Testing 13 moments of two boson modes

The a are boson annihilation operators. Does any state have these means?
  (a) ⟨a₁⟩ = 0.45, ⟨a₂⟩ = 0.7, ⟨a₂³⟩ = 0.3, ⟨a₁a₂⟩ = 0, ⟨a₁a₂³⟩ = 0, ⟨a₁†a₁⟩ = 1.35, ⟨a₂†a₂⟩ = 0.2, ⟨a₂†a₂²⟩ = −0.2, ⟨a₂†a₂³⟩ = −0.2, ⟨a₂†a₁a₂⟩ = −0.4, ⟨a₂†²a₂²⟩ = 0.3, ⟨a₂†a₁a₂²⟩ = −0.2, ⟨a₁†a₂†a₁a₂⟩ = 0
  (b) ⟨a₁⟩ = −0.4, ⟨a₂⟩ = −0.3, ⟨a₂³⟩ = −0.2, ⟨a₁a₂⟩ = 0.2, ⟨a₁a₂³⟩ = −0.1, ⟨a₁†a₁⟩ = 0.6, ⟨a₂†a₂⟩ = 0.8, ⟨a₂†a₂²⟩ = −0.2, ⟨a₂†a₂³⟩ = 0.3, ⟨a₂†a₁a₂⟩ = −0.1, ⟨a₂†²a₂²⟩ = 0.1, ⟨a₂†a₁a₂²⟩ = 0.3, ⟨a₁†a₂†a₁a₂⟩ = 0.8
  (c) ⟨a₁⟩ = −0.05, ⟨a₂⟩ = 0, ⟨a₂³⟩ = 0.2, ⟨a₁a₂⟩ = −0.2, ⟨a₁a₂³⟩ = 0.1, ⟨a₁†a₁⟩ = 1.85, ⟨a₂†a₂⟩ = 0.1, ⟨a₂†a₂²⟩ = −0.1, ⟨a₂†a₂³⟩ = 0.3, ⟨a₂†a₁a₂⟩ = −0.2, ⟨a₂†²a₂²⟩ = 0.3, ⟨a₂†a₁a₂²⟩ = 0, ⟨a₁†a₂†a₁a₂⟩ = 0
  (d) ⟨a₁⟩ = 0.22, ⟨a₂⟩ = 0.7, ⟨a₂³⟩ = −0.4, ⟨a₁a₂⟩ = −0.2, ⟨a₁a₂³⟩ = 0, ⟨a₁†a₁⟩ = 0.36, ⟨a₂†a₂⟩ = 0.84, ⟨a₂†a₂²⟩ = 0.42, ⟨a₂†a₂³⟩ = 0, ⟨a₂†a₁a₂⟩ = 0.16, ⟨a₂†²a₂²⟩ = 0.16, ⟨a₂†a₁a₂²⟩ = 0.2, ⟨a₁†a₂†a₁a₂⟩ = 0.04

(a) For A = x₁·a₂† + x₂·a₁†a₂† + x₃·a₂†a₂ + x₄·a₂² with real x, every state has ⟨A†A⟩ = xᵀMx ≥ 0. Here Mᵢⱼ is the real part of ⟨Oᵢ†Oⱼ⟩, for the operators O in A. The given means are real, so the adjoint of each operator has the same mean:
  M₁₁ = 1 + ⟨a₂†a₂⟩; M₁₂ = ⟨a₁⟩ + ⟨a₂†a₁a₂⟩; M₁₃ = ⟨a₂⟩ + ⟨a₂†a₂²⟩; M₁₄ = ⟨a₂³⟩
  M₂₂ = 1 + ⟨a₁†a₁⟩ + ⟨a₂†a₂⟩ + ⟨a₁†a₂†a₁a₂⟩; M₂₃ = ⟨a₁a₂⟩ + ⟨a₂†a₁a₂²⟩; M₂₄ = ⟨a₁a₂³⟩
  M₃₃ = ⟨a₂†a₂⟩ + ⟨a₂†²a₂²⟩; M₃₄ = ⟨a₂†a₂³⟩
  M₄₄ = ⟨a₂†²a₂²⟩
With the given numbers, M = [[1.2, 0.05, 0.5, 0.3], [0.05, 2.55, −0.2, 0], [0.5, −0.2, 0.5, −0.2], [0.3, 0, −0.2, 0.3]]. No principal 2 × 2 minor is negative. Completing squares,
  20xᵀMx = (2/3)(3x₁ − 2x₃ + 3x₄)² + (2/33)(21x₁ − 6x₂ + 11x₃)² + (1/5907)(95x₁ + 537x₂)² − (5507/537)x₁².

The squared forms are independent, so a negative coefficient makes xᵀMx negative for some x, and no state has these means. For example, A = a₂† − 2a₂² − a₂†a₂ demands 1 − 2⟨a₂⟩ + 2⟨a₂†a₂⟩ − 4⟨a₂³⟩ − 2⟨a₂†a₂²⟩ + 4⟨a₂†a₂³⟩ + 5⟨a₂†²a₂²⟩ ≥ 0, but 1 − 2·0.7 + 2·0.2 − 4·0.3 − 2·(−0.2) + 4·(−0.2) + 5·0.3 = −0.1.

(b) With the given numbers, M = [[1.8, −0.5, −0.5, −0.2], [−0.5, 3.2, 0.5, −0.1], [−0.5, 0.5, 0.9, 0.3], [−0.2, −0.1, 0.3, 0.1]]. Completing squares,
  10xᵀMx = (−2x₁ − x₂ + 3x₃ + x₄)² + (1/14)(14x₁ − 7x₂ + x₃)² + (1/110)(55x₂ + 17x₃)² − (1039/385)x₃².

No state has these means: A = a₁†a₂† + 7a₂² − 2a₂†a₂ demands 1 − 4⟨a₁a₂⟩ + ⟨a₁†a₁⟩ + 5⟨a₂†a₂⟩ + 14⟨a₁a₂³⟩ − 4⟨a₂†a₁a₂²⟩ + ⟨a₁†a₂†a₁a₂⟩ − 28⟨a₂†a₂³⟩ + 53⟨a₂†²a₂²⟩ ≥ 0, but 1 − 4·0.2 + 0.6 + 5·0.8 + 14·(−0.1) − 4·0.3 + 0.8 − 28·0.3 + 53·0.1 = −0.1.

(c) With the given numbers, M = [[1.1, −0.25, −0.1, 0.2], [−0.25, 2.95, −0.2, 0.1], [−0.1, −0.2, 0.4, 0.3], [0.2, 0.1, 0.3, 0.3]]. Completing squares,
  20xᵀMx = (2/3)(2x₁ + x₂ + 3x₃ + 3x₄)² + 2(−3x₁ − 3x₂ + x₃)² + (1/12)(4x₁ − 73x₂)² − (1615/4)x₂².

No state has these means: A = 2a₂† + a₁†a₂† − 6a₂² + 5a₂†a₂ demands 5 + 4⟨a₁⟩ + 20⟨a₂⟩ + 10⟨a₁a₂⟩ + ⟨a₁†a₁⟩ + 30⟨a₂†a₂⟩ + 4⟨a₂†a₁a₂⟩ − 24⟨a₂³⟩ + 20⟨a₂†a₂²⟩ − 12⟨a₁a₂³⟩ + 10⟨a₂†a₁a₂²⟩ + ⟨a₁†a₂†a₁a₂⟩ − 60⟨a₂†a₂³⟩ + 61⟨a₂†²a₂²⟩ ≥ 0, but 5 + 4·(−0.05) + 10·(−0.2) + 1.85 + 30·0.1 + 4·(−0.2) − 24·0.2 + 20·(−0.1) − 12·0.1 − 60·0.3 + 61·0.3 = −0.85.

(d) With the given numbers, M = [[1.84, 0.38, 1.12, −0.4], [0.38, 2.24, 0, 0], [1.12, 0, 1, 0], [−0.4, 0, 0, 0.16]]. Completing squares,
  50xᵀMx = 2(−5x₁ + 2x₄)² + (2/25)(28x₁ + 25x₃)² + (1/112)(19x₁ + 112x₂)² − (67041/2800)x₁².

No state has these means: A = a₂† + a₂² − a₂†a₂ demands 1 − 2⟨a₂⟩ + 2⟨a₂†a₂⟩ + 2⟨a₂³⟩ − 2⟨a₂†a₂²⟩ − 2⟨a₂†a₂³⟩ + 2⟨a₂†²a₂²⟩ ≥ 0, but 1 − 2·0.7 + 2·0.84 + 2·(−0.4) − 2·0.42 + 2·0.16 = −0.04.